Laser alignment of 4-cyanopyridine at 3 GW/cm²

Treat 4-cyanopyridine (SMILES N#Cc1ccncc1) as a rigid rotor with polarizabilities 16.48, 12.31 and 6.73 Å³ along its principal axes of inertia a, b and c (B3LYP/def2-SVPD), in a linearly polarized, nonresonant laser. With no angular momentum about the polarization, a state is a function of the polarization's direction n = (x, y, z) in that frame. In GHz, with L = −i n×∇ on the unit sphere, rounded rotational constants, a coupling of 0.3163 per Å³·GW/cm² and an isotropic shift dropped,

H = 5.98 L_x² + 1.53 L_y² + 1.22 L_z² − 9.25x² − 5.29y².

Ignoring nuclear spin, bound the ground level E, the distance δ to the lowest level that is odd under n → −n, and the alignment ⟨x²⟩. All claims are about this model, not about experiment.

Bounds, including derived ones, are rounded outwards (lower ones down, upper ones up). Percentages come from the printed numbers.

Write X = x², Y = y² and Z = z², so that X + Y + Z = 1. Since ‖(iL_x − w·yz)ψ‖² ≥ 0, L_x² ≥ w(Z − Y) − w²YZ for any real w, and cyclically for the other axes. The choices w = (−0.285, 1.6, −1.315) give

5.98 L_x² ≥ −1.7043(Z − Y) − 0.4857255YZ,
1.53 L_y² ≥ 2.448(X − Z) − 3.9168ZX,
1.22 L_z² ≥ −1.6043(Y − X) − 2.1096545XY,

so H ≥ U ≈ −5.1977X − 5.19Y − 4.1523Z − 0.4857YZ − 3.9168ZX − 2.1097XY. A quadratic on a triangle is lowest at a corner, or at a stationary point of an edge or of the inside. The corners give −5.1977, −5.1900 and −4.1523, and the stationary points −5.7240 at (0.633, 0, 0.367), −5.7213 at (0.502, 0.498, 0) and −5.7323 at (0.564, 0.236, 0.199). Hence E ≥ −5.733, where the potential alone gives −9.25.

The table shows what each square is worth, with the other w's optimized again. If the w's add to zero, U is the local energy of the exponential of a quadratic form, as in Barta's method. Slack is the distance to the best upper bound below, −5.4036115967, relative to the zero-point energy 3.85.

choice | bound | slack
all three free | −5.733 | 8.6%
sum zero: (−0.285, 1.6, −1.315) | −5.733 | 8.6%
without 5.98 L_x² | −5.993 | 15%
without 1.53 L_y² | −6.56 | 30%
without 1.22 L_z² | −6.339 | 24%

Here the third free parameter gains almost nothing over Barta's form.

From above, a constant has energy −14.54/3, so E ≤ −4.846, too high by 14% of the zero-point energy. To converge, keep the spherical harmonics of one parity up to degree J (Ritz's upper bound), and among the rest replace the potential by −9.25. That lowers H and leaves only degree J + 2 coupled, while higher degrees lie above 1.22(J + 4)(J + 5) − 9.25.

J (even, odd) | E | odd level | δ | time
0, 1 | [−5.73, −4.84] | [−4.14, −3.85] | [0.7, 1.9] | 9 ms
2, 3 | [−5.4047, −5.3961] | [−4.0770, −4.0757] | [1.3191, 1.3290] | 10 ms
4, 5 | [−5.403613, −5.403596] | [−4.0768835, −4.0768822] | [1.32671, 1.32674] | 10 ms
6, 7 | [−5.4036116060, −5.4036115967] | [−4.0768834247, −4.0768834239] | [1.32672, 1.32673] | 20 ms

This passes the three squares at J = 0. Without the laser δ would be 2.75, so it is now 0.48 of that. E is concave in the coefficient 9.25 of −x², with slope −⟨x²⟩. It is at least −5.35951 at 9.16 and −5.44793 at 9.34, and at most −5.40361 midway. So (−5.35951 + 5.40361)/0.09 ≤ ⟨x²⟩ ≤ (−5.40361 + 5.44793)/0.09, and the a axis of 4-cyanopyridine has 0.4900 ≤ ⟨x²⟩ ≤ 0.4925. The last Ritz state has means (0.491, 0.269, 0.24) for (X, Y, Z), uncertified.

Gaps and ratios use the printed bounds unless stated. Intermediate decimals and uncertified values are each rounded from full precision.